Is the ground state in a magnetic field rotationally symmetric?

(a) A particle in the plane has H = −∇² − BL + B²r²/4 + v, with L its angular momentum, B = 3 and v = r²/4 + 1/(2r⁴). Let E(m) be its lowest energy with L = m. Without a field the ground state has m = 0. Prove or refute that it still has.
(b) As in (a), with v = r²/2 + 1/(2r⁴).
(c) As in (a), with v = 4r² + 1/(2r⁴).

Bounds are rounded outwards (lower ones down, upper ones up). Differences and percentages come from the rounded numbers as printed.

(a) For ψ = rᵐe^(imθ)f(r) with m ≥ 0, f is a radial function in 2m + 2 dimensions with V = v + B²r²/4 − mB, and E(−m) = E(m) + 2mB.

For m = 3, V = 5r²/2 − 9 + 1/(2r⁴). Take f = φ = r e^(−r²), so that f′/φ = 1/r − 2r. Averaging over the normalized φ², ⟨rⁿ⁺²⟩/⟨rⁿ⟩ = (n + 10)/4, so ⟨1/r⁴⟩ = 1/3, ⟨1/r²⟩ = 1/2 and ⟨r²⟩ = 5/2. Then
  kinetic = ⟨4r² − 4 + 1/r²⟩ = 10 − 4 + 1/2 = 13/2
  potential = ⟨5r²/2 − 9 + 1/(2r⁴)⟩ = 25/4 − 9 + 1/6 = −31/12
and E(3) ≤ 13/2 − 31/12 = 47/12 < 3.917.

For m = 0, V = 5r²/2 + 1/(2r⁴). For real W(r), integrating ‖ψ′ + Wψ‖² by parts gives H = A†A + U, with A = d/dr + W and U = V + div W − W², where div W = W′ + W/r (it is enough to treat ψ that vanish near r = 0). As A†A ≥ 0, E(0) ≥ inf U, and a number lies under U if the difference can be written with no negative term. With W = ar, U = (5/2 − a²)r² + 2a + 1/(2r⁴), and inf U is largest near a = 1.09. For W = r,
  div W = 2 and W² = r²
  U = 3r²/2 + 2 + 1/(2r⁴)
  r⁴(U − 79/20) = 3r⁶/2 − 39r⁴/20 + 1/2 = (r² − 5/6)²(3r²/2 + 43/160) + (9/32)(r² − 19/18)² ≥ 0
so E(0) ≥ 79/20 = 3.95.

So the claim is false. Uncertified, the levels for m = 0 to 5 are 6.6443, 4.6014, 3.9407, 3.8427, 3.9130 and 4.0355. The proved E(0) − E(3) ≥ 3.95 − 3.917 = 0.033 is 1.2% of the numerical difference.

(b) For m = 2, V = 11r²/4 − 6 + 1/(2r⁴). Take f = φ = r e^(−r²), so that f′/φ = 1/r − 2r. Averaging over the normalized φ², ⟨rⁿ⁺²⟩/⟨rⁿ⟩ = (n + 8)/4, so ⟨1/r⁴⟩ = 2/3, ⟨1/r²⟩ = 2/3 and ⟨r²⟩ = 2. Then
  kinetic = ⟨4r² − 4 + 1/r²⟩ = 8 − 4 + 2/3 = 14/3
  potential = ⟨11r²/4 − 6 + 1/(2r⁴)⟩ = 11/2 − 6 + 1/3 = −1/6
and E(2) ≤ 14/3 − 1/6 = 9/2 = 4.5.

For m = 0, V = 11r²/4 + 1/(2r⁴). With W = b + a/r, U = 11r²/4 − b² + (b − 2ab)/r − a²/r² + 1/(2r⁴), and inf U is largest near a = −3.25 and b = 3.49. For W = 16/5 − 3/r,
  div W = 16/(5r) and W² = 256/25 − 96/(5r) + 9/r²
  U = 11r²/4 − 256/25 + 112/(5r) − 9/r² + 1/(2r⁴)
  r⁴(U − 611/100) = 11r⁶/4 − 327r⁴/20 + 112r³/5 − 9r² + 1/2 = (r − 1/2)²[(r − 9/8)²(11r²/4 + 3512r/405 + 71/45) + 1723r³/6480 + 127r²/768] + 9r/64 + 1/1280 ≥ 0
so E(0) ≥ 611/100 = 6.11.

So the claim is false. Uncertified, the levels for m = 0 to 4 are 7.015, 5.008, 4.445, 4.479 and 4.695. The proved E(0) − E(2) ≥ 6.11 − 4.5 = 1.61 is 63% of the numerical difference.

(c) For m = 1, V = 25r²/4 − 3 + 1/(2r⁴). Take f = φ = r³ e^(−5r), so that f′/φ = 3/r − 5. Averaging over the normalized φ², ⟨rⁿ⁺¹⟩/⟨rⁿ⟩ = (n + 10)/10, so ⟨1/r⁴⟩ = 625/189, ⟨1/r²⟩ = 25/18, ⟨1/r⟩ = 10/9 and ⟨r²⟩ = 11/10. Then
  kinetic = ⟨25 − 30/r + 9/r²⟩ = 25 − 100/3 + 25/2 = 25/6
  potential = ⟨25r²/4 − 3 + 1/(2r⁴)⟩ = 55/8 − 3 + 625/378 = 8359/1512
and E(1) ≤ 25/6 + 8359/1512 = 14659/1512 < 9.70.

For m = 0, V = 25r²/4 + 1/(2r⁴). With W = b + a/r, U = 25r²/4 − b² + (b − 2ab)/r − a²/r² + 1/(2r⁴), and inf U is largest near a = −3.68 and b = 4.56. For W = 14/3 − 11/(3r),
  div W = 14/(3r) and W² = 196/9 − 308/(9r) + 121/(9r²)
  U = 25r²/4 − 196/9 + 350/(9r) − 121/(9r²) + 1/(2r⁴)
  r⁴(U − 241/24) = 25r⁶/4 − 2291r⁴/72 + 350r³/9 − 121r²/9 + 1/2 = (r − 2/5)²[(r − 11/10)²(25r²/4 + 75r/4 + 125/144) + 4(r − 517/720)² + 793/64800] + 41r²/600 + 71r/750 ≥ 0
so E(0) ≥ 241/24 > 10.04.

So the claim is false. Uncertified, the levels for m = 0 to 3 are 11.228, 9.589, 10.034 and 11.468. The proved E(0) − E(1) ≥ 10.04 − 9.7 = 0.34 is 21% of the numerical difference.